Hydrogen in a narrow cone with a harmonic potential: Temple and Lehmann bounds

In atomic units, H = −½∇² − 1/r + 0.125r² acts in the 3D continuum region r < 3, cos θ > √(3/5), with ψ = 0 at r = 3 and ψ = 0 on the cone. Enclose E, the lowest level with the angular factor 5cos³θ − 3cos θ. Levels are counted within that sector.

Bounds, including intermediate ones, are rounded outwards (lower ones down, upper ones up). Gaps and percentages come from the printed numbers.

If E < ρ ≤ E₂, the second level, then (H − E)(H − ρ) ≥ 0. That gives Temple's E ≥ ⟨H⟩ − variance/(ρ − ⟨H⟩) whenever ⟨H⟩ < ρ. The term 0.125r² is at least 0. Removing the wall at r = 3 lowers every level, to the Coulomb level n = 3 + 2 = 5, so E₂ ≥ −1²/(2·5²) = −0.02000. A share 0.072 of the kinetic energy holds −1/r above its level n = 4, −0.03125/0.072. The other 0.928 sees the empty cavity, whose second level exceeds 6.028, so E₂ ≥ 0.928·6.028 − 0.03125/0.072 ≥ 5.159. The tangent 1/r ≤ (27/32)/r² + 8/27 turns the empty cavity's Bessel order 7/2 into 13/4. That function's second positive zero exceeds 10.09, so E₂ ≥ 10.09²/18 − 8/27 ≥ 5.359. Rounding down, take ρ = 5.3.

The angular factor is an eigenfunction of the angular Laplacian with eigenvalue −12. Put r = 3x and write the radial function as r³ f(x). On 0 < x < 1,
  Hf = [−4x f″ − 32f′ − (24 − 81x³)f]/(72x).
The measure is x⁸ dx, and f needs f(1) = 0. The first three basis functions are
  f₁ = 1 − x,  Hf₁ = (1/9)/x + 1/3 + (9/8)x² − (9/8)x³
  f₂ = x − x²,  Hf₂ = −(4/9)/x + 2/3 + (1/3)x + (9/8)x³ − (9/8)x⁴
  f₃ = x² − x³,  Hf₃ = −1 + (4/3)x + (1/3)x² + (9/8)x⁴ − (9/8)x⁵
i, j | ⟨fᵢ, fⱼ⟩ | ⟨fᵢ, Hfⱼ⟩ | ⟨Hfᵢ, Hfⱼ⟩
1, 1 | 1/495 | 6077/926640 | 167353/5189184
1, 2 | 1/660 | 68693/12972960 | 3537869/113218560
2, 2 | 1/858 | 14503/3243240 | ≈0.0319318913
1, 3 | 1/858 | 1571/360360 | ≈0.0304193606
2, 3 | 1/1092 | 489/128128 | ≈0.0322783236
3, 3 | 1/1365 | 164387/49008960 | 334813/9976824

Alone, f₁ has ⟨H⟩ = 6077/1872 ≈ 3.25 and variance 5.426. Subtracting 5.426/2.05 ≈ 2.65 gives E ≥ 0.60.
The 2×2 secular equation ε² − 10.73006ε + 21.88603 ≈ 0 has roots 2.7388 and 7.9914 (rounded up), so E ≤ 2.7388. Lehmann's vector, which maximizes the Temple bound, is near
  f = 6f₁ − 5f₂ = 6 − 11x + 5x²,
  Hf = (26/9)/x − 4/3 − (5/3)x + (27/4)x² − (99/8)x³ + (45/8)x⁴,
with ⟨H⟩ = 48941/17766 ≈ 2.75476 and variance 0.11704. Subtracting 0.11704/2.5452 ≈ 0.04598 gives E ≥ 2.7087.
The 3×3 secular equation ε³ − 24.4187ε² + 152.392ε − 254.344 ≈ 0 has roots 2.7290, 5.9043 and 15.786 (rounded up), so E ≤ 2.7290. Lehmann's vector is near
  f = 11f₁ − 16f₂ + 6f₃ = 11 − 27x + 22x² − 6x³,
  Hf = (25/3)/x − 13 + (8/3)x + (115/8)x² − (243/8)x³ + (99/4)x⁴ − (27/4)x⁵,
with ⟨H⟩ = 232011/85000 ≈ 2.72954 and variance 0.01315. Subtracting 0.01315/2.570 ≈ 0.00512 gives E ≥ 2.72442.

More polynomials close the gap, which is given relative to Δ = E₂ − E ≈ 3.13:
functions | Ritz upper | Temple with Ritz's vector | Lehmann lower | gap/Δ | seconds
1 | 3.3 | 0.6 | 0.6 | 0.86 | 0.001
2 | 2.739 | 2.606 | 2.710 | 0.0093 | 0.002
3 | 2.7290 | 2.7200 | 2.7245 | 0.0014 | 0.002
4 | 2.72787 | 2.72483 | 2.72693 | 3.0e-4 | 0.004
6 | 2.7277380 | 2.7277235 | 2.7277327 | 1.7e-6 | 0.006
8 | 2.7277376649 | 2.7277376379 | 2.7277376552 | 3.1e-9 | 0.009

The lower bound that each floor gives, with three functions (the last is min Hψ/ψ for a polynomial with one node):
floor | ρ | Lehmann
free atom | −0.02 | no bound
shared kinetic energy | 5.159 | 2.72423
inverse-square tangent | 5.359 | 2.72465
local energy | 5.85 | 2.72557
At ρ = 5.3, raising the lower bound from 2.7245 to 2.7277376552 closes 72% of the 3-function gap.

Local-energy bounds on the same level with ∂ψ/∂r = −σψ at r = 3:
σ | lower | upper
0 | 1.5391 | 1.5392
0.3 | 1.7208 | 1.7209
3 | 2.3641 | 2.3642
∞ (ψ = 0) | 2.7277 | 2.7278